24 bosons on Haldane's sphere at 2l = 9 with V₀ and V₂ repulsion

N = 24 bosons share the 10 orbitals of one Landau level on a sphere, a finite shell with l = 9/2. That is one flux quantum below the value 2l = (1/2) N − 2 of the Read–Rezayi ν = 2 state. With n_m the number of pairs of angular momentum 2l − m (m even), and Haldane's pseudopotentials V_m as coefficients,
H = n₀ + 0.5 n₂.
Bound the ground-state energy E.

Bounds are rounded outwards (lower ones down, upper ones up), and the certificate's constant down. Gaps come from the printed numbers.

The 5 numbers n_m ≥ 0 sum to 276. Spread evenly over the pair states they give 132.98, the mean energy of all 3.9×10⁷ states. The occupations 8 0 0 0 0 0 0 16 0 0 of the L_z orbitals give E ≤ 101.79. An unrestricted condensate (60 ms) gives E ≤ 105.35. The best vector in 610,358 occupation states (120 s) gives E ≤ 95.96. Gaps to the best upper bound are given as shares of the 37.02 gained below that mean.

Minimizing ⟨H⟩ over mean n_m, under conditions that every state obeys, bounds E from below. The rank-k density multipole has the square G_k = 24 + 2 Σ R_k(m) n_m ≥ 0, where the 6j symbol in R_k(m) = 10(−1)^m{9/2 9/2 9−m; 9/2 9/2 k} makes it a polynomial in x = (9 − m)(10 − m)/49.5 − 1: R₁ = x, R₂ = (99 x² + 2 x − 33)/64.
With G₁ alone, the minimum 79.80 has n₀ = 79.8 and n₄ = 196.2, where R₁ ≈ 0.818, −0.394 and G₁ = 0. Dually, with rounded multipliers, every V_m ≥ 0.3250 + 0.8250 R₁, and Σ R_k n_m ≥ −12, so E ≥ 276·0.3250 − 12·0.8250 ≥ 79.80.
With G₁ and G₂ alone, the minimum 80.08 has n₀ ≈ 80.09, n₄ = 195.3 and n₈ = 27/44, where R₂ ≈ 0.545, −0.288, 0.879 and G₁ = G₂ = 0. Dually, again with rounded multipliers, every V_m ≥ 0.3300 + 0.6188 R₁ + 0.3000 R₂, so E ≥ 276·0.3300 − 12·0.9188 ≥ 80.05.
With G₁, …, G₅ alone, the minimum 92.52 has n₀ ≈ 68.26, n₂ ≈ 48.54, n₄ ≈ 127.57 and n₆ = 348/11, where R₅ ≈ 0.042, 0.438, −0.395, 0.451 and G₁ = G₂ = G₅ = 0.
Each row gives the bound, and the multipole that its minimum violates most, both from unrounded n_m.
conditions | E ≥ | gap | worst multipole | time
G_k, k ≤ 1 | 79.80 | 44% | G₅ = −124 | <1 ms
G_k, k ≤ 2 | 80.08 | 43% | G₅ = −124 | <1 ms
G_k, k ≤ 3 | 80.08 | 43% | G₅ = −124 | <1 ms
G_k, k ≤ 4 | 80.08 | 43% | G₅ = −124 | <1 ms
G_k, k ≤ 5 | 92.52 | 9.3% | all ≥ 0 | <1 ms

A rounded certificate for the full linear program subtracts
0.336 G₁ + 0.057 G₂ + 0.101 G₅
from H, leaving the constant −11.85600 and pair energies ≥ 0.37735. So E ≥ 276·0.37735 − 11.85600 ≥ 92.29. The best trial state's excess of 3.67 over that sits, by unrounded values, in G₅ (52%), G₂ (37%), n₀ (4%) and n₈ (4%), with the other 3% in smaller terms. The unrounded certificate, which isn't printed, proves the stronger 92.52.

In all, 92.52 ≤ E ≤ 95.96, with the lower bound from the unrounded certificate.

The mean n_m at each optimum, and the structure factor from all the unrounded n_m (uncertified):
m | x | spread evenly | linear program | best trial
0 | 0.82 | 95.35 | 68.26 | 72.74
2 | 0.13 | 75.27 | 48.54 | 46.42
4 | −0.39 | 55.20 | 127.57 | 113.66
6 | −0.76 | 35.13 | 31.64 | 42.57
8 | −0.96 | 15.05 | 0 | 0.62
G_k/24 for k = 1, …, 9, linear program: 0, 0, 6.65, 1.48, 0, 3.02, 5.41, 4.90, 2.23.
Best trial: 0.00, 0.99, 6.33, 1.17, 0.79, 2.67, 4.65, 5.05, 2.49.

Adding ⟨H⟩ ≤ 95.96 and extremizing each quantity proves that every ground state has 63.34 ≤ ⟨n₀⟩ ≤ 84.80, 22.32 ≤ ⟨n₂⟩ ≤ 65.24, 113.78 ≤ ⟨G₃⟩ ≤ 179.42 and G₁ ≤ 10.3. As L(L + 1) = 24.75 G₁, its angular momentum is L ≤ 15, out of a possible 108.